Bound states of a network with six attractive vertices and one lead

The wires are AB, AC, BE, CD, CG, DF, DG, EH, FI, FK, IJ, JK of length 1. A half-infinite lead starts at G. A continuous ψ has the energy ∫ψ′² + Σαψ(vertex)², with α = −3 at A, B and G; α = −2 at E, I and J; α = 0 at C, D and H; α = 2 at F and K. Count the levels λ = −κ² below the continuum, and bound them.

Bounds on λ and κ are rounded outwards (lower ones down, upper ones up), and for the supersolution κ coth κℓ is rounded down and κ/sinh κℓ up. Percentages and factors come from the printed bounds, and are rounded up.

For given vertex values, named after the vertices, the least energy is approached with ψ linear on the wires and nearly constant on the leads:

−A² − B² + 3C² + 3D² + 5F² − G² + H² + 4K² − 2AB − 2AC − 2BE − 2CD − 2CG − 2DF − 2DG − 2EH − 2FI − 2FK − 2IJ − 2JK
= (H − E)² − (E + B)² − (A + B + C)² + (B + C)² + 3(C − D/3 − G/3)² − (4/3)(G + D)² + 4(D − F/4)² + (19/4)(F − 4I/19 − 4K/19)² − (4/19)(I + 19J/4 + K)² + (19/4)J² + 4K².

With four negative squares, there are exactly four negative levels.

Cutting every wire at its midpoint lowers all levels, and forcing ψ = 0 at a vertex's neighbours raises the lowest. Either way, each attractive vertex is left at the centre of a star, whose κ solves one equation.

vertex | cut star | pinned star
A, B | κ[2 tanh(κ/2)] = 3, κ ≤ 1.981 | κ[2 coth(κ)] = 3, κ ≥ 1.28
E, I, J | κ[2 tanh(κ/2)] = 2, κ ≤ 1.544 | unbound: Σ1/ℓ = 2 ≥ 2
G | κ[1 + 2 tanh(κ/2)] = 3, κ ≤ 1.371 | κ[1 + 2 coth(κ)] = 3, κ ≥ 0.691

So −3.93 ≤ λ₁ ≤ −1.63.

For given vertex values, the least energy plus κ²∫ψ² is a quadratic form. Its matrix Q has the diagonal α + κ×(leads) + Σκ coth κℓ and the off-diagonals −κ/sinh κℓ. At κ = 1.79, (κ coth κℓ, κ/sinh κℓ) is (1.892, 0.615) for ℓ = 1. Rounded down and applied to (45, 51, 6, 1, 20, 1, 2, 7, 1, 1, 1), Q gives

A: 0.784×45 − 0.615×(51 + 6) = 0.225
B: 0.784×51 − 0.615×(45 + 20) = 0.009
C: 5.676×6 − 0.615×(45 + 1 + 2) = 4.536
D: 5.676×1 − 0.615×(6 + 1 + 2) = 0.141
E: 1.784×20 − 0.615×(51 + 7) = 0.01
F: 7.676×1 − 0.615×(1 + 1 + 1) = 5.831
G: 2.574×2 − 0.615×(6 + 1) = 0.843
H: 1.892×7 − 0.615×20 = 0.944
I: 1.784×1 − 0.615×(1 + 1) = 0.554
J: 1.784×1 − 0.615×(1 + 1) = 0.554
K: 5.784×1 − 0.615×(1 + 1) = 4.554

Such a positive vector with no negative row (a supersolution) makes Q positive semidefinite, so λ₁ ≥ −3.2041. In general Q has one negative pivot for each level below −κ². Take the pivots from A to K.

At κ = 1.786 they are 0.779, 0.291, 4.36, 5.58, 0.226, 7.60, 2.27, 0.125, 1.73, 1.56, 5.47, and at 1.785 the negative one is H's −0.13, so −3.1898 ≤ λ₁ ≤ −3.1862.
At κ = 1.23 they are −0.080, 7.61, 4.30, 4.24, 0.687, 6.23, 0.751, 0.504, 0.820, 0.165, 0.101, and at 1.229 the negative ones are A's −0.082 and K's −0.0033, so −1.5129 ≤ λ₂ ≤ −1.5104.
At κ = 1.177 they are −0.152, 4.08, 4.11, 4.12, 0.516, 6.11, 0.562, 0.0060, 0.670, −0.112, 13.9, and at 1.176 the negative ones are A's −0.15, H's −0.0080 and K's −14, so −1.3854 ≤ λ₃ ≤ −1.3829.
At κ = 0.915 they are −0.471, 1.15, 3.13, 3.55, −0.652, 5.59, 0.154, 0.022, −0.637, 1.72, 5.19, and at 0.914 the negative ones are A's −0.47, E's −0.66, H's −0.024 and J's −0.034, so −0.8373 ≤ λ₄ ≤ −0.8353.

Against those upper bounds, κ² of the deepest cut stars overstates the binding energies by at most 24%, a factor of 2.6, 73% and a factor of 2.9, and the supersolution, with κ set just above the numerical ground state's, overstates the first by at most 0.57%.

With R the inverse of the zero-energy form's matrix, changing one α by −1/Rᵥᵥ makes that form singular, and a level passes through zero.

vertex | α | Rᵥᵥ | the count becomes
A | −3 | 0 | 4 for every α
B | −3 | 5/4 | 5 for α < −19/5
C | 0 | 1/4 | 5 for α < −4
D | 0 | 5/19 | 5 for α < −19/5
E | −2 | 1/4 | 5 for α < −6
F | 2 | 4/19 | 5 for α < −11/4
G | −3 | −37/76 | 3 for α ≥ −35/37 ≈ −0.946
H | 0 | 5/4 | 5 for α < −4/5
I | −2 | 1/4 | 5 for α < −6
J | −2 | 4/19 | 5 for α < −27/4
K | 2 | 1/4 | 5 for α < −2